Twelve strictly correlated electrons in a power-law dot with an exponential core

In the continuous plane, twelve electrons have a density ρ that is the sum of a part ∝ exp(−2r), holding 8, and a part ∝ (1 + r²/16)⁻⁵, holding 4. Pairs at distance d repel with w = exp(−d/2)/d. V is the least mean repulsion of any plan, a joint distribution of the 12 positions with density ρ.

Bounds on V are rounded outwards (lower ones down, upper ones up), and percentages come from the printed numbers.

A first bound uses only ∫r²ρ = 8·1.5 + 4·(16/3) = 100/3. As Σ_{i<j} d² = 12Σ|r_i|² − |Σr_i|², the mean d² of the 66 pairs is at most (2/11)·(100/3) ≈ 6.06, and since w is falling and convex in d², V is at least 66 times w at that d²: V ≥ 7.8.

Upper bounds. The mean number N(r) within r is 1, 2, … at r = 0.289, 0.448, 0.594, 0.742, 0.898, 1.07, 1.26, 1.49, 1.77, 2.16, 2.81. Cut ρ into 2400 thin annuli of equal weight, deal them into 200 equally likely configurations, optimize each one's angles and rotate it at random. Placing electrons at N(r) = t, 1 + t, 2 + t, … for 0 < t < 1 gives V ≤ 22.5690, the zigzag t, 2 − t, 2 + t, 4 − t, 4 + t, … gives 22.4062, and annealing the deal gives 22.3508 (25 s).

Lower bounds. Suppose w ≥ g = u(r) + u(r′) + Σ_{l≤L} K_l(r, r′) cos lθ at all radii and mutual angles θ, where each kernel K_l is positive semidefinite. Summed over all pairs and self-pairs, its term is a sum of squared multipole moments, which average at least those of ρ (zero for l > 0). So V ≥ 11∫ρu + ½∬ρρK₀ − ½Σ∫ρK_l(r, r). A semidefinite program finds g in 20 radial splines, and interval arithmetic checks it everywhere, lowering it slightly where needed. Gaps to the best plan are relative to its repulsion:
L | unknowns | V ≥ | gap | time | g at r = r′ = 1.1
0 | 210 | 13.9970 | 37% | 5 s | 0.151
1 | 420 | 19.8085 | 11% | 10 s | 0.289 + 0.196 cos θ
2 | 630 | 21.6780 | 3.0% | 12 s | 0.382 + 0.328 cos θ + 0.097 cos 2θ
3 | 840 | 22.2319 | 0.53% | 14 s | 0.439 + 0.412 cos θ + 0.160 cos 2θ + 0.043 cos 3θ
4 | 1050 | 22.3370 | 0.062% | 19 s | 0.468 + 0.458 cos θ + 0.194 cos 2θ + 0.068 cos 3θ + 0.016 cos 4θ
6 | 1470 | 22.3387 | 0.054% | 37 s | 0.471 + 0.464 cos θ + 0.198 cos 2θ + 0.072 cos 3θ + 0.019 cos 4θ + 0.001 cos 5θ
Terms of g under 0.0005 in size are left out.

So 22.3387 ≤ V ≤ 22.3508. What follows is uncertified.

The bound's derivative approximates the Kantorovich potential v = δV/δρ; a trap −v would balance the repulsion. The last three columns are averages over the best plan, for an electron at r and for the count within r:
r | N(r) | ρ | v − v(4.3) | outward force | distance to nearest neighbour | count's variance
0.12 | 0.21 | 4.3 | 8.30 | 2.4 | 0.57 | 0.17
0.21 | 0.58 | 3.7 | 8.04 | 3.7 | 0.55 | 0.24
0.42 | 1.82 | 2.5 | 7.09 | 5.2 | 0.57 | 0.46
0.59 | 2.97 | 1.9 | 6.21 | 5.2 | 0.63 | 0.15
0.77 | 4.19 | 1.4 | 5.31 | 4.8 | 0.70 | 0.56
0.96 | 5.38 | 0.99 | 4.45 | 4.2 | 0.80 | 0.46
1.2 | 6.70 | 0.67 | 3.53 | 3.4 | 0.92 | 0.49
1.4 | 7.63 | 0.49 | 2.90 | 2.9 | 1.0 | 0.59
1.8 | 9.08 | 0.27 | 1.94 | 2.0 | 1.3 | 0.16
2.3 | 10.27 | 0.13 | 1.16 | 1.2 | 1.6 | 0.44
3.3 | 11.42 | 0.031 | 0.348 | 0.52 | 2.3 | 0.24
4.3 | 11.80 | 0.0078 | 0 | 0.23 | 3.1 | 0.16

How closely the rounded series for g follow w at r = r′ = 1.1 (rounded and not yet lowered, they can slightly exceed it):
θ | w | L = 1 | L = 2 | L = 4 | L = 6
15° | 3.017 | 0.478 | 0.783 | 1.134 | 1.151
30° | 1.321 | 0.459 | 0.715 | 0.954 | 0.961
45° | 0.780 | 0.428 | 0.614 | 0.728 | 0.728
60° | 0.524 | 0.387 | 0.498 | 0.524 | 0.523
75° | 0.382 | 0.340 | 0.383 | 0.378 | 0.379
90° | 0.295 | 0.289 | 0.285 | 0.290 | 0.292
105° | 0.239 | 0.238 | 0.213 | 0.238 | 0.239
120° | 0.202 | 0.191 | 0.170 | 0.202 | 0.202
150° | 0.163 | 0.119 | 0.146 | 0.160 | 0.160
180° | 0.151 | 0.093 | 0.151 | 0.152 | 0.151

Each program's dual is a relaxed pair distribution. In any plan 12 + 2⟨Σ_{i<j} cos lθ⟩ is a mean square, but these distributions need to keep it nonnegative only for l ≤ L:
l | L = 1 | L = 2 | L = 4 | L = 6 | plan
1 | 0.2 | 0.7 | 0.2 | 0.1 | 0.001
2 | −110 | 0.5 | 2.0 | 2.1 | 2.4
3 | 41 | −90 | 0.4 | 0.3 | 0.01
4 | 117 | 56 | 11 | 11 | 12
5 | −30 | 10 | −9 | 0.8 | 0.05
6 | −66 | 77 | 52 | 47 | 46

Some of the plan's configurations, as radii and angles from the outermost, with their repulsion before rounding:
4.9 at 0°, 2.0 at 172°, 1.8 at 251°, 1.7 at 95°, 1.5 at 320°, 1.4 at 28°, 0.78 at 207°, 0.75 at 141°, 0.62 at 276°, 0.58 at 71°, 0.51 at 352°, 0.082 at 183°: repulsion 22.2
3.9 at 0°, 2.2 at 162°, 1.9 at 249°, 1.7 at 85°, 1.4 at 316°, 1.3 at 21°, 0.91 at 201°, 0.82 at 136°, 0.65 at 265°, 0.53 at 69°, 0.42 at 343°, 0.15 at 182°: repulsion 22.3
3.4 at 0°, 2.4 at 151°, 2.1 at 245°, 1.6 at 76°, 1.3 at 310°, 1.1 at 14°, 1.0 at 194°, 0.85 at 130°, 0.69 at 256°, 0.48 at 65°, 0.38 at 331°, 0.19 at 181°: repulsion 22.4
3.1 at 0°, 2.7 at 172°, 1.9 at 264°, 1.8 at 88°, 1.2 at 324°, 1.1 at 28°, 1.0 at 208°, 0.99 at 144°, 0.60 at 268°, 0.54 at 84°, 0.31 at 352°, 0.23 at 180°: repulsion 22.4
2.9 at 0°, 2.7 at 141°, 2.2 at 248°, 1.5 at 70°, 1.2 at 308°, 1.2 at 191°, 0.98 at 11°, 0.92 at 129°, 0.74 at 250°, 0.43 at 68°, 0.31 at 322°, 0.27 at 180°: repulsion 22.4